A moment bootstrap for the Hubbard model on the triangular bilayer at n = 1

Spin-½ electrons move on an infinite two-dimensional lattice with sites A and B in each cell. Each cell's bonds, with the far end's cell offset in brackets, are of two types:
  α: A–A(1,0), B–B(1,0), A–A(0,1), B–B(0,1), A–A(1,1), B–B(1,1)
  β (between the layers): A–B
Each site has seven bonds.

  H = −Σ_bonds t T_ij + Σ_sites U d_i,

with T_ij = Σ_σ (c†_iσ c_jσ + h.c.), n_i = n_i↑ + n_i↓ and d_i = n_i↑ n_i↓. Here t = 1 and U = 6. There is n = 1 electron per site, and e is the ground-state energy per site. Which families of operators raise the lower bound on e most?

Bounds on e are rounded outwards (lower ones down, upper ones up). Gaps and percentages come from the rounded bounds.

For any operators O_a, the matrix ⟨O_a† O_b⟩ is positive semidefinite. The expectation values (moments) of a ground state averaged over the symmetries of H obey this. So the least energy of all symmetric moments that do, and that have the given density, is a lower bound, which a sum of squares certifies. Sites are named by position, so B10 is site B of cell (1,0). The equation of motion
  [c↑(A11), H] = −[c↑(A00) + c↑(A01) + c↑(A10) + c↑(B11) + c↑(A12) + c↑(A21) + c↑(A22)] + 6 n↓(A11) c↑(A11)
suggests which O to try.

Positive density matrices on single bonds, kept throughout, give e ≥ −5.6590. At that optimum the amplitudes g = ⟨c†_i↑ c_j↑⟩ around a site have Σg² = 7 × 0.4889² ≈ 1.673, above Pauli's limit ⟨n↑⟩(1 − ⟨n↑⟩) = 0.500 × 0.500 ≈ 0.250. Operators are taken from windows: those of radius 0 to 2, counted in bonds, around the site A00 hold 1, 8 and 26 sites. Taking as O every c_i and c†_i in the largest window gives −2.2236. That optimum has Σg² = 7 × 0.1648² ≈ 0.190. The site is empty, spin up, spin down or doubly occupied with probabilities 0.014, 0.486, 0.486 and 0.014, for which Cauchy–Schwarz allows 0.486(√0.014 + √0.014)² ≈ 0.027, so no state has these moments. Adding b_iσ = (2n_i,−σ − 1)c_iσ gives −1.3500. With windows of radius 0, 1 and 2 this bound is −5.6590, −1.5414 and −1.3500.

Upper bounds come from trial states. Uncorrelated sites, filled at random so as to minimize just the on-site terms, have energy 0. A Hartree–Fock state in a tripled cell (local spins up to 0.39, hardly any net spin) gives e ≤ −0.7715. Separate strips holding 5/7 of the bonds, in matrix-product states of bond dimension 50, give e ≤ −0.6357. A gap is the distance from a lower bound to −0.7715, relative to the energy 0.7715 gained over the uncorrelated sites.

Each round now tries every remaining family and keeps the best. One-site operators fill the window of radius 2, and the others that of radius 1, which has 13 bonds. Here a pair i, j is a bond; a triple i, j, k is any three connected sites; l is two bonds from i; ñ_i = n_i − 1; S is the spin. Adjoints and all spin components are included. The 4-site ρ is the density matrix of the sites A00 B00 A01 B01. A ground state also has ⟨[H, O]⟩ = 0, which is tried for number-conserving O of low degree whose equation needs no new moments. Trials above a size limit were skipped. Each entry is the rise of the rounded lower bound, in percent of the distance 0.5785 from −1.3500 to the upper bound, and 0 stands for anything under 0.05.
family | new moments at first | round 1 | round 2 | round 3 | round 4
{n_i, n_i², S_i, c†_i c_j} | 126 | 0 | 0 | 0 | not tried
{c_i c_i, c_i c_j} | 46 | 0 | 0 | 0 | 0
ñ_i c_j | 90 | 4.0 | 0.3 | 0.1 | not tried
S_i c_j | 102 | 14.8 | kept | kept | kept
c†_i c_j c_j | 90 | 0.2 | 0.3 | 0.2 | not tried
S_i S_j | 20 | 0 | 0 | 0 | 0
ñ_i ñ_j | 12 | 0 | 0 | 0 | 0
S_i b_j | 102 | 5.3 | 1.3 | kept | kept
c†_i c_j c_k | 969 | 0.5 | 1.0 | 0.8 | kept
c†_i c_l | 51 | 0 | 0 | 0 | 0
4-site ρ | 275 | 0 | 0.1 | 0.1 | not tried
⟨[H, O]⟩ = 0 | 0 | no equations | no equations | no equations | 0.2
Most of what S_i b_j offered in round 1 is also supplied by S_i c_j. Most of what ñ_i c_j offered in round 1 is also supplied by S_i c_j.

In the ladder each row adds to those above it. The last columns are some uncertified means at one optimum. Sums and limits use their unrounded values.
added | moments | largest matrix | seconds for this solve alone | lower bound | gap | d_i | T_ij on α | T_ij on β | S_i·S_j on α | S_i·S_j on β | Σg² | its Cauchy–Schwarz limit
bonds only | 18 | 4 | <0.1 | −5.6590 | 634% | 0.198 | 1.956 | 1.956 | −0.454 | −0.454 | 1.673 | 0.239
c_i | 30 | 26 | <0.1 | −2.2236 | 188% | 0.014 | 0.659 | 0.659 | −0.729 | −0.729 | 0.190 | 0.027
b_i | 54 | 52 | <0.1 | −1.3500 | 75% | 0.103 | 0.558 | 0.591 | −0.352 | −0.360 | 0.138 | 0.164
S_i c_j | 156 | 78 | 0.3 | −1.2645 | 64% | 0.122 | 0.563 | 0.610 | −0.107 | −0.096 | 0.142 | 0.184
S_i b_j | 289 | 104 | 0.9 | −1.2572 | 63% | 0.125 | 0.564 | 0.629 | −0.101 | −0.088 | 0.144 | 0.187
c†_i c_j c_k | 1565 | 266 | 51 | −1.2528 | 62% | 0.125 | 0.563 | 0.629 | −0.090 | −0.087 | 0.143 | 0.187
⟨[H, O]⟩ = 0 | 1565 | 266 | 42 | −1.2514 | 62% | 0.127 | 0.566 | 0.634 | −0.089 | −0.089 | 0.145 | 0.190
all the others at once | 2293 | 318 | 67 | −1.2339 | 60% | 0.137 | 0.577 | 0.652 | −0.085 | −0.092 | 0.151 | 0.199
A spin with seven neighbours has Σ_j S_i·S_j ≥ −2.25. In the row 'b_i', a site holds a spin with probability 0.794, which allows −1.787, yet the sum is −2.474. The later rows respect this to 0.01.

From the bound −1.2514 after round 4, leaving out c_i costs 0.7931; b_i costs 0.5469; S_i c_j costs 0.0570; S_i b_j costs 0.0068; c†_i c_j c_k costs 0.0058; ⟨[H, O]⟩ = 0 costs 0.0014.

The gap 0.4624 of the best bound splits among the terms of H by the difference of their uncertified means:
term | coefficient per site | mean in the bound | in the best trial state | part of the gap
d_i | 6 | 0.1372 | 0.0952 | −0.252
T_ij on α bonds | −3 | 0.5770 | 0.3640 | 0.639
T_ij on β bonds | −0.5 | 0.6517 | 0.5012 | 0.075

Result: −1.2339 ≤ e ≤ −0.7715, a gap of 60%.